An angle-dependent inverse-square term in two dimensions

(a) In polar coordinates in two dimensions, let K = −∇² + r² + V(θ)/r² with V = 2 − (1/2) cos θ − cos 2θ (ħ²/2m = 1). Decide whether K is bounded below among states odd in θ, and if so enclose its lowest energy E₀ there.
(b) As in (a), with V = 2 − 4 cos θ − cos 2θ.

Bounds are rounded outwards (lower ones down, upper ones up). Gaps and percentages come from the rounded numbers as printed.

(a) Let Λ be the lowest level among states odd in θ of the angular operator H = −d²/dθ² + V. The radial problem has Λ/r², so by Hardy's inequality K is bounded below in this sector if Λ > 0, and not if Λ < 0. Writing ψ = f(θ) sin θ turns H into −Δ + V on f, where Δf = f″ + 2f′ cot θ, with weight sin²θ, and V gains the constant 1. With c = cos θ ∈ [−1, 1] and the constant 1 included, V = −2c² − c/2 + 4.

For real W(θ), integrating ‖f′ + Wf‖² by parts gives H = A†A + U, with A = d/dθ + W and U = V + div W − W², where div W = W′ + 2W cot θ. As A†A ≥ 0, Λ ≥ inf U, and a number lies under U if the difference can be written with no negative term. With W = (bc + a) sin θ, U = b²c⁴ + 2abc³ + (a² − b² + 4b − 2)c² + (−2ab + 3a − 1/2)c − a² − b + 4, and inf U is largest near a = 0.211 and b = 0.514. For W = (c/2 + 1/5) sin θ,
  div W = 2c² + 3c/5 − 1/2 and W² = −c⁴/4 − c³/5 + 21c²/100 + c/5 + 1/25
  U = c⁴/4 + c³/5 − 21c²/100 − c/10 + 173/50
  U − 1359/400 = c⁴/4 + c³/5 − 21c²/100 − c/10 + 1/16 = (1/4)(c² + 2c/5 − 1/2)² ≥ 0
so Λ ≥ 1359/400 = 3.3975.

Take f = 1 + c/4 + c²/3, so that f′ = (−2c/3 − 1/4) sin θ. Averaging over the normalized measure, ⟨cⁿ⁺²⟩/⟨cⁿ⟩ = (n + 1)/(n + 4) and odd moments vanish, so ⟨c²⟩ = 1/4, ⟨c⁴⟩ = 1/8 and ⟨c⁶⟩ = 5/64. Then
  norm = ⟨c⁴/9 + c³/6 + 35c²/48 + c/2 + 1⟩ = 1/72 + 35/192 + 1 = 689/576
  kinetic = ⟨−4c⁴/9 − c³/3 + 55c²/144 + c/3 + 1/16⟩ = −1/18 + 55/576 + 1/16 = 59/576
  potential = ⟨−2c⁶/9 − 7c⁵/18 − 79c⁴/72 − 67c³/96 + 2c²/3 + 3c/2 + 4⟩ = −5/288 − 79/576 + 1/6 + 4 = 2311/576
and Λ ≤ (59/576 + 2311/576)/(689/576) = 2370/689 < 3.43977.

So K is bounded below in this sector. Its Friedrichs extension has E₀ = 2(1 + √Λ), which increases with Λ: E₀ ≥ 2(1 + √(1359/400)) = 2 + 3√151/10 > 5.68646 and E₀ ≤ 2(1 + √(2370/689)) < 5.70933.

So 5.68646 ≤ E₀ ≤ 5.70933, a gap of 0.40% of E₀ itself. Numerically (uncertified) E₀ ≈ 5.708757. On the same scale the lower bound misses it by 0.39%, and the upper by 0.010%.

(b) With c = cos θ ∈ [−1, 1] and the constant 1 included, V = −2c² − 4c + 4.

With W = (bc + a) sin θ, U = b²c⁴ + 2abc³ + (a² − b² + 4b − 2)c² + (−2ab + 3a − 4)c − a² − b + 4, and inf U is largest near a = 1.34 and b = 0.0437. For W = (7c/150 + 4/3) sin θ,
  div W = 14c²/75 + 4c − 7/150 and W² = −49c⁴/22500 − 28c³/225 − 4439c²/2500 + 28c/225 + 16/9
  U = 49c⁴/22500 + 28c³/225 − 283c²/7500 − 28c/225 + 979/450
  U − 211/100 = (c − 2/3)²[(c + 1)(49c/22500 + 8449/67500) + 4/675] + (4429/607500 − 949c/151875) ≥ 0
so Λ ≥ 211/100 = 2.11.

Take f = 1 + 3c/2 + c², so that f′ = (−2c − 3/2) sin θ. Averaging over the normalized measure, ⟨cⁿ⁺²⟩/⟨cⁿ⟩ = (n + 1)/(n + 4) and odd moments vanish, so ⟨c²⟩ = 1/4, ⟨c⁴⟩ = 1/8 and ⟨c⁶⟩ = 5/64. Then
  norm = ⟨c⁴ + 3c³ + 17c²/4 + 3c + 1⟩ = 1/8 + 17/16 + 1 = 35/16
  kinetic = ⟨−4c⁴ − 6c³ + 7c²/4 + 6c + 9/4⟩ = −1/2 + 7/16 + 9/4 = 35/16
  potential = ⟨−2c⁶ − 10c⁵ − 33c⁴/2 − 11c³ + 3c² + 8c + 4⟩ = −5/32 − 33/16 + 3/4 + 4 = 81/32
and Λ ≤ (35/16 + 81/32)/(35/16) = 151/70 < 2.158.

So K is bounded below in this sector. Its Friedrichs extension has E₀ = 2(1 + √Λ), which increases with Λ: E₀ ≥ 2(1 + √(211/100)) = 2 + √211/5 > 4.905 and E₀ ≤ 2(1 + √(151/70)) = 2 + √10570/35 < 4.938.

So 4.905 ≤ E₀ ≤ 4.938, a gap of 0.67% of E₀ itself. Numerically (uncertified) E₀ ≈ 4.9200. On the same scale the lower bound misses it by 0.30%, and the upper by 0.37%.